One biased qubit and one mode with transverse coupling

With Pauli matrices X, Y, Z and an untruncated oscillator a, in units of a's quantum,
H = 0.5(X + Z) + a†a + 1.5X(a + a†).
Bound the ground energy E from below, by sums of squares and by constraints on the ground state's moments.

Bounds are rounded outwards (lower ones down, upper ones up). Gaps and percentages come from the printed numbers, unless stated otherwise.

H is real. A Ritz state with up to 16 quanta gives E ≤ −2.77777380, which is S ≈ 2.07 below the uncoupled level at −0.707. Dropping the square A†A with A = 1.5X + a leaves −2.25 + 0.5(X + Z), so E ≥ −2.9572, a gap of 0.087 S.

Any other squares A†A may be dropped too, if what remains acts on the qubit alone. Letting A combine a, a† and qubit operators of the same symmetry gives −2.7939, closing 91% of that gap. Further terms in A, the best pair first, with the runners-up in brackets:
Xa and Xa†: −2.7777778, 99.998% closed (in their place, the pair with Za would reach about −2.7873394 and that with iYa −2.7938775).

Pruned and rounded, such a certificate is H = R + Σ Qᵢⱼvᵢ†vⱼ, with Q positive semidefinite and given by its lower triangle:
v = (1, X, Z, a, a†, Xa, Xa†),
Q = [2.262; 0.001, 0.002; 0.25, 0, 0.029; −0.75, 0, −0.083, 0.25; 0.75, 0, 0.083, −0.249, 0.25; 0.75, 0, 0.083, −0.249, 0.249, 0.25; 0.75, 0, 0.083, −0.249, 0.249, 0.249, 0.25].
Expanding reproduces H's terms with oscillators, here up to adjoints:
Xa: 0.75 + 0.75 = 1.5
a†a: 0.25 + 0.25 + 0.25 + 0.25 = 1
a: −0.75 + 0.75 = 0
iYa: 0.083 − 0.083 = 0
Za: −0.083 + 0.083 = 0
a²: −0.249 + 0.249 = 0
Xa²: −0.249 + 0.249 = 0
Xa†a: −2·0.249 + 2·0.249 = 0
What remains is R = −2.793, so E ≥ −2.793. This short version closes 92% of the first gap.

Allowing every A that is linear in the oscillator is the same as minimizing ⟨H⟩ over moments of degree 2 with all ⟨A†A⟩ ≥ 0, and gives −2.7777778. An eigenstate also has ⟨[H, O]⟩ = 0, which that optimum violates. For example, with shares from unrounded bounds:
[H, iYa] = −1.5Z + Xa − Za − iYa − 3(Za² + Za†a) has the mean 0.087. Imposed alone, it closes under 1% of what is left.
[H, Xa²] = −3a − 2Xa² + iYa² has the mean −0.029. Imposed alone, it closes under 1% of what is left.
[H, Za] = −1.5iY − iYa − Za − 3i(Ya² + Ya†a) has the mean 0.087. Imposed alone, it closes under 1% of what is left.
A ground state has ⟨O†[H, O]⟩ ≥ 0 as well, since O cannot lower its energy. One case limits the fourth moment:
O = a²: ⟨3Xa†²a + 2a†²a²⟩ ≤ 0.

In the table O runs over the products whose commutator fits the degree, and ⟨Oᵢ†[H, Oⱼ]⟩ is a positive matrix.
constraints | moments | lower bound | gap/S | time
degree 2: squares | 13 | −2.7777778 | 1.9e-6 | 10 ms
and [H, O] | 13 | −2.7777778 | 1.9e-6 | 10 ms
and O†[H, O] | 13 | −2.7777778 | 1.9e-6 | 30 ms
degree 4: squares alone | 32 | −2.7777778 | 1.9e-6 | 20 ms
and O†[H, O] for O = a² | 32 | −2.7777778 | 1.9e-6 | 30 ms
and [H, O] | 32 | −2.7777778 | 1.9e-6 | 30 ms
and O†[H, O] | 32 | −2.77777404 | 1.2e-7 | 50 ms
Squares of degree 4 alone gain nothing, as their quartic terms cannot cancel. The solver's residuals are bounded with the ground state's ‖aᵏψ‖ ≤ 1.5ᵏ, which follows from taking those powers for O. Maximizing ⟨H⟩ under the last row's constraints gives E ≤ −2.777724 with no trial state.

With ⟨H⟩ held below the Ritz bound, the sixth row encloses these moments of the equal mixture of ground states:
moment | first row's optimum (uncertified) | proved
⟨X⟩ | −0.991 | [−0.9929, −0.9927]
⟨Z⟩ | −0.111 | [−0.1112, −0.1110]
⟨Xa⟩ | −1.481 | [−1.4816, −1.4814]
⟨a²⟩ | 2.222 | [2.2222, 2.2224]
⟨a†a⟩ | 2.218 | [2.2186, 2.2189]